Where the heavier nuclei go in LiH₄⁶⁺ as a piece of the face-centred cubic lattice

Sites 1–5 are fixed at (0,1,1), (0,2,0), (1,0,1), (2,1,1) and (3,2,1), in units of 0.9/√2. Arrangement I has Li on 1; II has Li on 2; III has Li on 3; IV has Li on 4; V has Li on 5. The other sites hold protons. An electron in ℝ³ has H = −½Δ − Σ Zᵢ/rᵢ in atomic units, Zᵢ being the 5 charges and rᵢ its distances to them. How do I, II, III, IV and V rank by the ground energy E, and by E + U with the nuclear repulsion U?

Bounds are rounded outwards (lower ones down, upper ones up). Differences and the percentage come from the printed bounds.

First, each one's point group, its repulsion, and the upper bound from an atomic orbital exp(−Zᵢrᵢ) on the best site:
I (C₁): U = 8/0.9 + 3/√1.62 + 2/√2.43 + 1/1.8 + 4/√4.05 is in [15.07208, 15.07209]. Site 1 feels the potential 2/0.9 + 1/1.27 + 1/2.01 ≈ 3.51, and gives E ≤ −7.96.
II (C₁): U = 6/0.9 + 1/√1.62 + 6/√2.43 + 1/1.8 + 4/√4.05 is in [13.84451, 13.84452]. Site 2 feels the potential 1/0.9 + 2/1.56 + 1/2.01 ≈ 2.89, and gives E ≤ −7.37.
III (C₁): U = 8/0.9 + 1/√1.62 + 4/√2.43 + 3/1.8 + 2/√4.05 is in [14.90103, 14.90104]. Site 3 feels the potential 2/0.9 + 1/1.56 + 1/1.8 ≈ 3.42, and gives E ≤ −7.88.
IV (C₁): U = 8/0.9 + 3/√1.62 + 4/√2.43 + 1/1.8 + 2/√4.05 is in [15.36127, 15.36128]. Site 4 feels the potential 2/0.9 + 1/1.27 + 1/1.56 ≈ 3.65, and gives E ≤ −8.11.
V (C₁): U = 6/0.9 + 1/√1.62 + 2/√2.43 + 3/1.8 + 6/√4.05 is in [13.38343, 13.38344]. Site 5 feels the potential 1/0.9 + 1/1.8 + 2/2.01 ≈ 2.66, and gives E ≤ −7.14.

By Lieb's monotonicity theorem, E can't fall if none of the 10 distances shrinks. No matching of equal nuclei does that for any two of I, II, III, IV and V.

Write E = −k²/2. Relative to −½Δ + k²/2, each k/rᵢ has the eigenvalue 1/n on the nth shell of Sturmians (hydrogen orbitals with exponent k) about its site. Raising these to 1/(N+1) past shell N can only strengthen the attraction, and dropping them only weaken it, so finite matrices enclose E (Birman–Schwinger). The table has these enclosures, and how many of the 10 pairs they order.
N | I | II | III | IV | V | by E | by E+U | time
2 | [−9.66, −6.10] | [−9.53, −5.54] | [−9.65, −6.05] | [−9.66, −6.08] | [−9.52, −5.36] | 0 | 0 | 60 ms
4 | [−8.41, −7.47] | [−7.95, −6.81] | [−8.35, −7.41] | [−8.45, −7.67] | [−7.82, −6.47] | 0 | 0 | 0.1 s
6 | [−8.19, −7.86] | [−7.66, −7.25] | [−8.14, −7.81] | [−8.27, −8.00] | [−7.47, −6.97] | 6 | 7 | 0.4 s
9 | [−8.11, −7.99] | [−7.56, −7.40] | [−8.06, −7.94] | [−8.207, −8.112] | [−7.34, −7.15] | 9 | 10 | 5.3 s

N = 9 leaves open I/III in E. The ground state is invariant under its point group, and the same shells give a floor ρ under the second invariant level. So an invariant Gaussian trial function with variance σ² has Temple's E ≥ ⟨H⟩ − σ²/(ρ − ⟨H⟩).
I: 565 functions (8.7 s) give E ≤ ⟨H⟩ ≤ −8.065671 and σ² ≤ 0.000463; with ρ = −4.97, E(I) ≥ −8.065671 − 0.000463/3.095671 ≥ −8.06583.
III: 565 functions (8.9 s) give E ≤ ⟨H⟩ ≤ −8.012494 and σ² ≤ 0.000463; with ρ = −4.85, E(III) ≥ −8.012494 − 0.000463/3.162494 ≥ −8.01265.

With the best bounds above, the differences in E are I − IV in [0.046, 0.142], III − I in [0.05302, 0.05334], II − III in [0.45, 0.62] and V − II in [0.06, 0.41]. So IV < I < III < II < V. The widest enclosure is 25% of the least difference between IV and V, 0.772. The differences in E + U are II − V in [0.05, 0.41], III − II in [0.44, 0.61], I − III in [0.11770, 0.11804] and IV − I in [0.147, 0.244]. So V < II < III < I < IV.